Is there a gap in a qutrit chain with the moves 02 ↔ 12 and 10 ↔ 21?

Each site of an infinite chain has the states |0⟩, |1⟩, |2⟩, and H = Σhᵢ, where hᵢ acts on 2 consecutive sites as P₁ + P₂ + P₃, with orthogonal projectors on
P₁: |02⟩ − 3|12⟩
P₂: 2|10⟩ − |21⟩
P₃: |20⟩
Bound Δ, the infimum of the positive spectrum over all finite defects and domain walls between zero-energy states.

All bounds are rounded outwards (lower ones down, upper ones up). The percentage width comes from the printed bounds, as does the percentage after “at least”, which is rounded down.

Up to period 3, the repeating patterns on which no term acts are 0, 1 and 2.

Upper bounds. H maps a finite defect in such patterns only to other shapes and positions of it, and any positive level among these is at least Δ (z is the Bloch phase per step, tried at ±1). A search of hundreds of defects for low levels gave these examples:
- …222 002 000… and …222 012 000… form a closed class, which stays in place. On it 10H = [[21,−3], [−3,29]]. Here the lowest level is 2.
- …222 000… cannot move. On it H = 1.
- …222 1 000… only hops, in steps of 1. On it 5H = 5 − 2z − 2z⁻¹. At z = 1 this is 1/5.

On 3 sites, h₁+h₂ splits the strings on which it acts into connected classes:
002 012 (and 2 more with this spectrum): [[1,−3], [−3,9]]/10, eigenvalues 0, 1
010 021 110 121: [[8,−4,0,0], [−4,3,0,−3], [0,0,8,−4], [0,−3,−4,11]]/10, characteristic polynomial x(x − 1)(5x² − 10x + 4), eigenvalues 0, (5 − √5)/5, 1, (5 + √5)/5
020 120: [[11,−3], [−3,19]]/10, eigenvalues 1, 2
100 210 221: [[4,−2,0], [−2,5,−2], [0,−2,1]]/5, eigenvalues 0, 3/5, 7/5
102 112 202 212: [[9,−3,0,−4], [−3,9,0,0], [0,0,11,−3], [−4,0,−3,11]]/10, characteristic polynomial 125x⁴ − 500x³ + 705x² − 410x + 81, eigenvalues 0.420, 0.846, 1.15, 1.58
200 (and 2 more with this spectrum): 1

A short certificate, checked exactly, is M = 0.5{h₁,h₂} + 0.5{h₂,h₃} + {h₁,h₃} + ΣᵢΣ_P aᵢ(P) Pᵢ ≥ 0, where h = ΣP:
projector | a₁, a₂, a₃ | 1 − Σa
P₁ | 0.13, 0.45, 0.29 | 0.13
P₂ | 0.25, 0.4, 0.22 | 0.13
P₃ | 0.4, 0.45, 0.02 | 0.13
The anticommutators have total weight 1 at each distance up to 2, as in H², and farther terms commute and have products ≥ 0. So the translates of M add up to at most H² − 0.13H, and Δ ≥ 0.13.

Lower bounds. Let εₘ be the least nonzero level of m consecutive terms with open ends. Terms more than 1 apart commute, so their products are ≥ 0, and ‖h‖ ≤ 1. Squaring the block and adding its translates, as Knabe did, then gives Δ ≥ (mεₘ − 1)/(m − 1). Gosset and Mozgunov's weights j(m + 1 − j) on the terms give (ε₇ − 1/12) at m = 7. More flexibly, a semidefinite program makes Σᵢⱼhᵢhⱼ/(m − |i − j|) − γΣhᵢ/m + Y⊗1 − 1⊗Y ≥ 0 on the block, where Y acts on the excited states of m − 1 terms, within each class of strings that they connect. Over all translates Y cancels and only distant products are missing, so H² ≥ γH and Δ ≥ γ.
m | largest matrix | εₘ ≥ | in the class of | Knabe | Gosset–Mozgunov | unknowns in Y | γ | seconds
2 | 4 | 0.4201 | 102 | none | none | 3 | 0.00535 | 0.05
3 | 8 | 0.3247 | 1010 | none | 0.0343 | 28 | 0.189 | 0.1
4 | 16 | 0.2719 | 10010 | 0.0292 | 0.0855 | 174 | 0.199999 | 0.3
5 | 32 | 0.2471 | 100010 | 0.0588 | 0.114 | – | not run | 0.1
6 | 64 | 0.2337 | 1000010 | 0.0804 | 0.131 | – | not run | 0.2
7 | 128 | 0.2254 | 10000010 | 0.0963 | 0.142 | – | not run | 0.7

What mattered at m = 4. Each version of that inequality is limited by a worst block state (uncertified), whose products at distance 0, 1, … add up to about the best γ, in units of its energy. With Y = 0 it has 9, 38, 42, 11% of its energy on successive terms, whereas Y forces equal shares.
version | % of its energy in the leading parts of h | products by distance | γ
Y = 0 | P₂: 52, P₁: 42, P₃: 6 | 1.0000, −0.9869, 0.0286, 0.0007 | 0.0423
no products beyond distance 1 | P₂: 54, P₁: 43, P₃: 3 | 1.000, −0.832 | 0.167
full | P₂: 100 | 1.000, −0.800, ≈0, ≈0 | 0.199999

So 0.199999 ≤ Δ ≤ 1/5, a width of under 0.001% of the upper bound. The level ε₇ exceeds Δ by at least 12%.